Four bosons in a lattice of three wells, in one dimension

Four bosons (ħ = m = 1) move in the continuum between hard walls at x = ±3, in the potential v(x) = −2 cos(πx). They have the softened dipolar repulsion w(r) = 2/(r² + 0.5625)^(3/2). E is the lowest level, and E′ the second level.

Bounds, including those on w, one-particle levels and Onsager's cost, are rounded outwards (lower ones down, upper ones up). Gaps come from the printed numbers.

The lowest one-particle levels are:
orbital | free wavenumber | energy to first order in v | certified at least
1 | (1/6)π | 0.137 + 0 | −0.281
2 | (1/3)π | 0.548 + 0 | −0.031
3 | (1/2)π | 1.234 − 1.000 | 0.142
4 | (2/3)π | 2.193 + 0 | 2.562
Dropping w gives E ≥ −4 × 0.281 = −1.124, and w ≥ w(6) ≥ 0.009 for each of six pairs raises that to −1.070.

Onsager: w is positive definite, so the four particles with countercharges 1, 0.7, 0.7 and 1 at −2, −0.5, 0.5 and 2 have energy ≥ 0, self-terms included. In place of their repulsion, v gains w(|x + 2|) + 0.7w(|x + 0.5|) + 0.7w(|x − 0.5|) + w(|x − 2|), at a cost of ½(4 + 1² + 0.7² + 0.7² + 1²)w(0) + 0.49w(1) + 1.4w(1.5) + 1.4w(2.5) + w(4) ≤ 17.828. The new levels give E ≥ 4 × 3.949 − 17.828 = −2.032, worse than dropping w.

A preliminary trial state gives E ≤ 3.44. Bazley's inequality w ≥ P[P(w + c)⁻¹P]⁻¹P − c holds for any projection P and shift c > 0. If P keeps the orbital products with energy under the cutoff 3.44 + 6c, all others stay at or above 3.44, and a finite matrix gives the bound. Projected singly, the pairs in the orbitals (1,1,1,1), even or odd under exchange, would trade means for harmonic means:
pair | number | ⟨w⟩ | 1/⟨1/(w + 0.02)⟩ − 0.02
(1,1) even | 6 | 1.684 | 0.303
First order is about −1.124 + 6 × 1.684 ≈ 8.980. The cutoff 3.56 keeps 31 states and gives 2.806. The best trial state's main configurations in the first eight orbitals have these uncertified weights.
orbitals | energy | in that matrix's lowest state | in the best trial state
(1,1,2,2) | −2 × 0.281 − 2 × 0.031 = −0.624 | 0.2915 | 0.2925
(1,1,1,3) | −3 × 0.281 + 0.142 = −0.701 | 0.2641 | 0.2907
(1,1,1,1) | −4 × 0.281 = −1.124 | 0.2616 | 0.2419
(1,3,3,3) | −0.281 + 3 × 0.142 = 0.145 | 0.0960 | 0.0733
(1,2,2,3) | −0.281 − 2 × 0.031 + 0.142 = −0.201 | 0.0554 | 0.0239
(1,1,2,4) | −2 × 0.281 − 0.031 + 2.562 = 1.969 | 0.0103 | 0.0080
(1,2,3,4) | −0.281 − 0.031 + 0.142 + 2.562 = 2.392 | 0.0051 | 0.0075
all others | – | 0.0160 | 0.0622

Rayleigh–Ritz gives upper bounds, and gaps are relative to w's effect, 4.54.
c | cutoff | states | lower | upper | gap | time
0.02 | 3.56 | 31 | 2.80 | 3.66 | 19% | 40 ms
0.7 | 7.64 | 79 | 3.30 | 3.48 | 4.0% | 50 ms
2 | 15.44 | 238 | 3.406 | 3.422 | 0.35% | 90 ms
5 | 33.44 | 973 | 3.41768 | 3.41823 | 0.012% | 0.62 s
At the fixed cutoff 15.44, c = 0.1 gives 3.382, c = 1 gives 3.400, c = 2 gives 3.406 and c = 2.2 gives only the omitted states' 15.44 − 6 × 2.2 = 2.24. Altogether 3.41768 ≤ E ≤ 3.41823.

The same method encloses the other states.
state | bound without w | main orbitals and weight | lower | upper | minus E
second level | −0.874 | (1,2,2,2), 49% | 3.93363 | 3.93450 | [0.51540, 0.51682]
third level | −0.701 | (3,3,3,3), 32% | 4.4938 | 4.4951 | [1.07557, 1.07742]

Other repulsions give:
w | E | E′ − E
0.2/(r² + 0.5625)^(3/2) | [−0.40050, −0.40013] | [0.34007, 0.34102]
0.5/(r² + 0.5625)^(3/2) | [0.3402, 0.3417] | [0.4284, 0.4319]
1/(r² + 0.5625)^(3/2) | [1.4268, 1.4303] | [0.4513, 0.4596]
3/(r² + 0.5625)^(3/2) | [5.2258, 5.2280] | [0.6056, 0.6126]